Proving the ground-state spin of a triangular prism as a hopping varies

The six sites have one orbital each, and the nine bonds are 1–2–3, 4–5–6, 1–3, 1–4, 2–5, 3–6 and 4–6. The Hamiltonian is H = −t Σ hᵢⱼ + U Σ nᵢ↑nᵢ↓, where hᵢⱼ = Σσ (c†ᵢσ cⱼσ + h.c.) hops along a bond. Here t = −1 and U = 4, so energies are in units of |t|.

Let H(λ) be this Hamiltonian with the hopping on 1–2, 1–3, 2–3 and 4–5 multiplied by λ. E(S) is the finite model's lowest energy with six electrons and total spin S. Which spin is lowest at each point of 0.6 ≤ λ ≤ 2.4?

Lower bounds are rounded down, intervals where the spin is proved are rounded inwards, and those that contain a crossing outwards. Percentages come from the printed intervals.

Values on a grid prove nothing in between, but each E is a minimum of functions linear in λ, and so is concave. It therefore lies above the chord through any two lower bounds, between their points, and below the straight line ⟨H(λ)⟩ of any one trial state, whose slope is that state's hopping energy on the scaled bonds per unit λ. The lower bounds below come from verified Cholesky factorizations (the numbers of multiplets are 175 for S = 0 and 189 for S = 1; 0.4 s in all), and the lines from the lowest state at each point, rounded upwards.

λ | E(0) ≥ | line above E(0) | E(1) ≥ | line above E(1) | other spins ≥
0.6 | −3.1021 | −2.5549 − 0.9117λ | −2.8640 | −2.3611 − 0.838λ | −1.9876
0.9 | −3.5204 | −1.8495 − 1.8564λ | −3.4744 | −0.7671 − 3.008λ | −2.2332
0.94 | −3.5973 | −1.7229 − 1.9939λ | −3.5973 | −0.6546 − 3.1304λ | −2.2783
1 | −3.7266 | −1.3332 − 2.3933λ | −3.7899 | −0.5049 − 3.2848λ | −2.3522
1.2 | −4.4021 | 0.161 − 3.8025λ | −4.4862 | −0.1054 − 3.6505λ | −2.7689
1.5 | −5.6127 | 0.7306 − 4.2287λ | −5.6378 | 0.3634 − 4.0007λ | −3.4508
1.6 | −6.0408 | 0.8902 − 4.3318λ | −6.0424 | 0.4993 − 4.0885λ | −3.6905
1.8 | −6.9251 | 1.1826 − 4.5041λ | −6.8753 | 0.7468 − 4.2344λ | −4.1851
2.4 | −9.7453 | 1.9432 − 4.8701λ | −9.5095 | 1.328 − 4.5156λ | −5.7589

The lines above E(0) from λ = 1.8 and 2.4 meet at λ ≈ 2.078142, at a height of −8.1776. The nearest rival chord, under E(1), is at −8.0964 there and clears both ends too, so S = 0 on that whole interval. Between λ = 1.8 and 1.6, the chord under E(1) minus the line 1.1826 − 4.5041λ above E(0) goes from 0.04948 to −0.01844, which gives S = 0 from 1.8 down to 1.655. Between λ = 1.6 and 1.8, the chord under E(0) minus the line 0.4993 − 4.0885λ above E(1) goes from 0.0015 to −0.0651, which gives S = 1 from 1.6 up to 1.6045. The points were chosen one at a time, each near the middle of a long stretch that was still open. Using every interval's chords and the lines from its two ends, they decide this much:

point added | proved | share of the range left open
0.6 and 2.4 | S = 0 on (0.6, 0.68) and (2.21, 2.4) | 85%
1.5 | S = 0 on (0.6, 0.7) and (1.99, 2.4); S = 1 on (1.48, 1.54) | 68%
1 | S = 0 on (0.6, 0.76) and (1.99, 2.4); S = 1 on (0.97, 1.12) and (1.4, 1.54) | 52%
1.8 | S = 0 on (0.6, 0.76) and (1.67, 2.4); S = 1 on (0.97, 1.12) and (1.4, 1.56) | 33%
1.2 | S = 0 on (0.6, 0.76) and (1.67, 2.4); S = 1 on (0.97, 1.56) | 18%
0.9 | S = 0 on (0.6, 0.93) and (1.67, 2.4); S = 1 on (0.95, 1.56) | 7.2%
1.6 | S = 0 on (0.6, 0.935) and (1.611, 2.4); S = 1 on (0.949, 1.604) | 1.2%
0.94 | S = 0 on (0.6, 0.9398) and (1.6103, 2.4); S = 1 on (0.9402, 1.6045) | 0.34%

The singlet and the triplet cross somewhere in 0.9398 ≤ λ ≤ 0.9402. At λ = 0.94 their lines' slopes are −1.9939 and −3.1304, so raising λ favours the triplet. The triplet and the singlet cross somewhere in 1.6045 ≤ λ ≤ 1.6103. At λ = 1.6 their lines' slopes are −4.0885 and −4.3318, so raising λ favours the singlet.